The magnetization curve of the spin-(½, 1, ½) Heisenberg triangular tube

Each cell n ∈ ℤ has spins aₙ, bₙ and cₙ of lengths ½, 1 and ½ (ħ = 1), and

H = H₀ − h Sᶻ_total, with H₀ = Σₙ [−aₙ·aₙ₊₁ − bₙ·bₙ₊₁ − cₙ·cₙ₊₁ + 1.5 (aₙ·bₙ + bₙ·cₙ + aₙ·cₙ)].

Bound M, the ground state's Sᶻ per cell, for h ≥ 0.

Bounds on energies, M and h are rounded outwards (lower ones down, upper ones up). Widths come from the printed bounds.

Let e(h) be the ground-state energy per cell. At h = 2.5, the translates of

K = −a₂·a₃ − b₁·b₂ − c₁·c₂ + 1.5 a₂·b₂ + 1.5 b₂·c₂ + 1.5 a₂·c₂ − 2.5 aᶻ₂ + 0.25 bᶻ₁ − 2.75 bᶻ₂ − 2.5 cᶻ₂

add up to H. The lowest sectors of K begin at −4.771 for total Sᶻ = 1 (30 states), −4.977 for 2 (17), −4.934 for 3 (6) and −4.625 for 4 (1). So e(2.5) ≥ −4.977.

Below, L ≤ e comes in the same way from clusters of up to ten spins, with optimized weights. These are separate certificates, which are not printed, and L(2.5) = −4.881 improves on the bound from K. A matrix-product state with ⟨H₀⟩ ≤ ε and magnetization m (both rounded safely) gives e ≤ U = ε − hm, rounded up. Reversing all spins shows that M ≥ 0 for h > 0. A ground state at h is a trial state at h′, so (h′ − h)M ≤ U(h) − L(h′), and the best h′ on each side gives the last column. A cluster certificate proves M = 2 for h > 3.001.

h | ε | m | U | L | proved M
0 | −3.3286 | 0 | −3.3286 | −3.417 | within ±0.20
0.25 | −3.3286 | 0 | −3.3286 | −3.422 | 0 to 0.30
0.5 | −3.2811 | 0.127 | −3.3446 | −3.438 | 0 to 0.42
0.75 | −3.2004 | 0.2557 | −3.3921 | −3.474 | 0 to 0.54
1 | −3.0755 | 0.3982 | −3.4737 | −3.551 | 0.07 to 0.76
1.25 | −2.9006 | 0.5534 | −3.5923 | −3.662 | 0.23 to 1.03
1.5 | −2.3354 | 1 | −3.8354 | −3.863 | 0.69 to 1.05
1.75 | −2.3354 | 1 | −4.0854 | −4.113 | 0.88 to 1.07
2 | −2.3354 | 1 | −4.3354 | −4.363 | 0.94 to 1.10
2.25 | −2.3354 | 1 | −4.5854 | −4.616 | 0.96 to 1.19
2.5 | −1.8094 | 1.2165 | −4.8506 | −4.881 | 0.98 to 1.47
2.75 | −0.9848 | 1.5304 | −5.1934 | −5.216 | 1.24 to 1.73
3 | 0.37501 | 2 | −5.62499 | −5.62501 | 1.63 to 2
3.25 | 0.375 | 2 | −6.125 | −6.125 | 2

The trial states stay at m ≈ 0 from h = 0 to 0.25, but with U − L up to 0.0934 there, M is held only loosely. The trial state at h = 0 has, averaged over n, ⟨aₙ·aₙ₊₁⟩ = 0.191, ⟨bₙ·bₙ₊₁⟩ = 0.759, ⟨cₙ·cₙ₊₁⟩ = 0.191, ⟨aₙ·bₙ⟩ = −0.854, ⟨bₙ·cₙ⟩ = −0.854 and ⟨aₙ·cₙ⟩ = 0.249.

The trial states stay at m ≈ 1 (1/2 of saturation) from h = 1.5 to 2.25, but with U − L up to 0.0306 there, M is held only loosely. The trial state at h = 1.5 has, averaged over n, ⟨aᶻₙ⟩ = 0.344, ⟨bᶻₙ⟩ = 0.959, ⟨cᶻₙ⟩ = −0.303, ⟨aₙ·aₙ₊₁⟩ = 0.196, ⟨bₙ·bₙ₊₁⟩ = 0.959, ⟨cₙ·cₙ₊₁⟩ = 0.178, ⟨aₙ·bₙ⟩ = 0.415, ⟨bₙ·cₙ⟩ = −0.557 and ⟨aₙ·cₙ⟩ = −0.527.

At h = 2, the rows 1.5 and 2.5 give (−3.863 + 4.3354)/0.5 ≤ M ≤ (−4.3354 + 4.881)/0.5. That interval depends on the cluster (a run of sites in the order a₁, b₁, c₁, a₂, …) as follows.

best of up to three clusters of each length, by the sum of both L | L(1.5) | L(2.5) | M(2) | width, as a part of saturation | time
a₁…c₂ | −3.924 | −4.924 | 0.82 to 1.18 | 18% | 0.06 s
a₁…a₃ | −3.9 | −4.91 | 0.87 to 1.15 | 14% | 0.2 s
c₁…a₄ | −3.888 | −4.9 | 0.89 to 1.13 | 12% | 0.4 s
a₁…c₃ | −3.873 | −4.885 | 0.92 to 1.10 | 9.0% | 1 s
first table (up to 10 spins) | −3.863 | −4.881 | 0.94 to 1.10 | 8.0% | 3 s

The rounded table can't prove an exactly flat plateau, but it limits how wide one can be. A state of magnetization M has ⟨H₀⟩ ≥ L + hM for every row of the first table. To be a ground state it must lie at or below every trial energy, which is possible only between the fields listed here for chosen values of M.

M | ⟨H₀⟩ ≥ | lowest h | highest h
0 | −3.417 | 0 | (−3.2004 + 3.417)/0.2557 ≤ 0.85
1 | −2.363 | (−2.363 + 2.9006)/(1 − 0.5534) ≥ 1.20 | (−1.8094 + 2.363)/(1.2165 − 1) ≤ 2.56